Consistent marginals for the spin-1 XXZ comb with a field along z and off-diagonal exchange

Each cell n ∈ ℤ has spins aₙ and bₙ of length 1 (ħ = 1), and

H = Σₙ [−(aˣₙaˣₙ₊₁ + aʸₙaʸₙ₊₁) − 0.5 aᶻₙaᶻₙ₊₁ + 2 (aˣₙbˣₙ + aʸₙbʸₙ) + aᶻₙbᶻₙ − 3 (aᶻₙ + bᶻₙ) + 0.5 (aᶻₙaˣₙ₊₁ + aˣₙaᶻₙ₊₁)].

Bound the ground-state energy per cell, e, by requiring a cluster's density matrix to look translation invariant.

Gaps and percentages come from the printed, rounded numbers, unless stated otherwise.

On the consecutive sites a₁, b₁, a₂, b₂, a₃ (written a₁…a₃), sharing each term equally among its copies gives

K = −(1/2) (aˣ₁aˣ₂ + aʸ₁aʸ₂ + aˣ₂aˣ₃ + aʸ₂aʸ₃) − (1/4) (aᶻ₁aᶻ₂ + aᶻ₂aᶻ₃) + aˣ₁bˣ₁ + aʸ₁bʸ₁ + aˣ₂bˣ₂ + aʸ₂bʸ₂ + (1/2) (aᶻ₁bᶻ₁ + aᶻ₂bᶻ₂) − aᶻ₁ − aᶻ₂ − aᶻ₃ − (3/2) (bᶻ₁ + bᶻ₂) + (1/4) (aᶻ₁aˣ₂ + aˣ₁aᶻ₂ + aᶻ₂aˣ₃ + aˣ₂aᶻ₃),

whose translates add up to H. The lowest of the 243 levels of K is −6.3821. So e ≥ −6.383 (bounds are verified and rounded outwards). Averaged over translations, the true state has the same reduced density matrix (marginal) on a₁b₁a₂ and a₂b₂a₃, and minimizing ⟨K⟩ under that condition raises the bound to −6.165. To see what matters, each row below requires one more operator to have the same mean on all its copies in the cluster. Each was picked for its gain and simplicity, from up to 13 tried at that step.

operator | copies' means in the previous optimal density matrix | e ≥ | part of the full gain so far | lost if only this row is dropped (from unrounded values)
aᶻₙ | 0.50, 0.53, 0.92 | −6.188 | 89% | 33%
(aᶻₙ)²bᶻₙaˣₙ₊₁ | −0.372, −0.438 | −6.181 | 93% | 5%
aˣₙ | −0.661, −0.660, −0.698 | −6.176 | 95% | 5%
bᶻₙ(aᶻₙ₊₁)² | 0.591, 0.536 | −6.171 | 97% | 0.7%
aˣₙbᶻₙ(aˣₙ₊₁)² | −0.413, −0.384 | −6.169 | 98% | 1%

The multipliers of these conditions add terms that cancel between translates. Rounded, they give the certificate

K′ = −0.5 (aˣ₁aˣ₂ + aʸ₁aʸ₂) − 0.5 (aˣ₂aˣ₃ + aʸ₂aʸ₃) − 0.25 aᶻ₁aᶻ₂ − 0.25 aᶻ₂aᶻ₃ + aˣ₁bˣ₁ + aʸ₁bʸ₁ + aˣ₂bˣ₂ + aʸ₂bʸ₂ + 0.5 aᶻ₁bᶻ₁ + 0.5 aᶻ₂bᶻ₂ − 1.25 aᶻ₁ − 2 aᶻ₂ + 0.25 aᶻ₃ − 1.5 bᶻ₁ − 1.5 bᶻ₂ + 0.25 (aᶻ₁aˣ₂ + aˣ₁aᶻ₂) + 0.25 (aᶻ₂aˣ₃ + aˣ₂aᶻ₃) + 0.25 (aᶻ₁)²bᶻ₁aˣ₂ − 0.25 (aᶻ₂)²bᶻ₂aˣ₃ + 0.15 aˣ₁ + 0.15 aˣ₂ − 0.3 aˣ₃ + 0.1 bᶻ₁(aᶻ₂)² − 0.1 bᶻ₂(aᶻ₃)² − 0.1 aˣ₁bᶻ₁(aˣ₂)² + 0.1 aˣ₂bᶻ₂(aˣ₃)².

The lowest of the 243 levels of K′ is −6.1709. So e ≥ −6.171. The last row's −6.169 uses the multipliers before rounding, and the full −6.165 uses all the conditions, in separate certificates.

Matrix-product states of bond dimension χ give e ≤ −6.152 (χ = 2) and −6.154 (χ = 4 to 32). The best product state found has −6.0750, so the correlation energy is about 0.0790. The table's three lower bounds impose no condition, equal means for the terms of H, and equal marginals. The gap from the third to −6.154 is given relative to the correlation energy.

best cluster tried of each length | states | no condition | terms of H | marginals | gap | time
a₁b₁a₂ | 27 | −6.585 | −6.244 | −6.231 | 97% | 0.03 s
a₁…b₂ | 81 | −6.202 | −6.202 | −6.202 | 61% | 0.08 s
a₁…a₃ | 243 | −6.383 | −6.180 | −6.165 | 14% | 2 s

Hence −6.165 ≤ e ≤ −6.154. The lower bound comes from the marginals on a₁…a₃, by a separate certificate that is not printed. On a₁…a₃, operators outside H close 58% of the gap left at −6.180.

uncertified mean (a selection) | optimum on 5 spins | trial state
aˣₙaˣₙ₊₁ + aʸₙaʸₙ₊₁ | 0.535 | 0.512
aᶻₙaᶻₙ₊₁ | 0.454 | 0.467
aˣₙbˣₙ + aʸₙbʸₙ | −0.451 | −0.446
aᶻₙbᶻₙ | 0.531 | 0.536
aᶻₙ | 0.697 | 0.702
bᶻₙ | 0.814 | 0.815
aᶻₙaˣₙ₊₁ + aˣₙaᶻₙ₊₁ | −0.994 | −1.003
(aᶻₙ)²bᶻₙaˣₙ₊₁ | −0.407 | −0.409

The optimum has entropy 0.10 bits on a₁…a₃ but 0.27 on a₁b₁a₂, a drop that no translation-invariant state can have.

With coefficient g on O = aᶻₙaˣₙ₊₁ + aˣₙaᶻₙ₊₁, equal marginals within a₁…a₃ and freshly optimized trial states with χ ≤ 16 give:

g | e ≥ | e ≤ | product state | gap | ⟨O⟩ at the optimum | in the trial state
0.25 | −5.922 | −5.907 | −5.829 | 19% | −0.944 | −0.973
0.5 | −6.165 | −6.154 | −6.0750 | 14% | −0.994 | −1.003
0.75 | −6.4163 | −6.4074 | −6.3230 | 11% | −1.014 | −1.019
1 | −6.6715 | −6.6636 | −6.5717 | 8.6% | −1.026 | −1.030
1.5 | −7.1885 | −7.1825 | −7.0701 | 5.3% | −1.041 | −1.045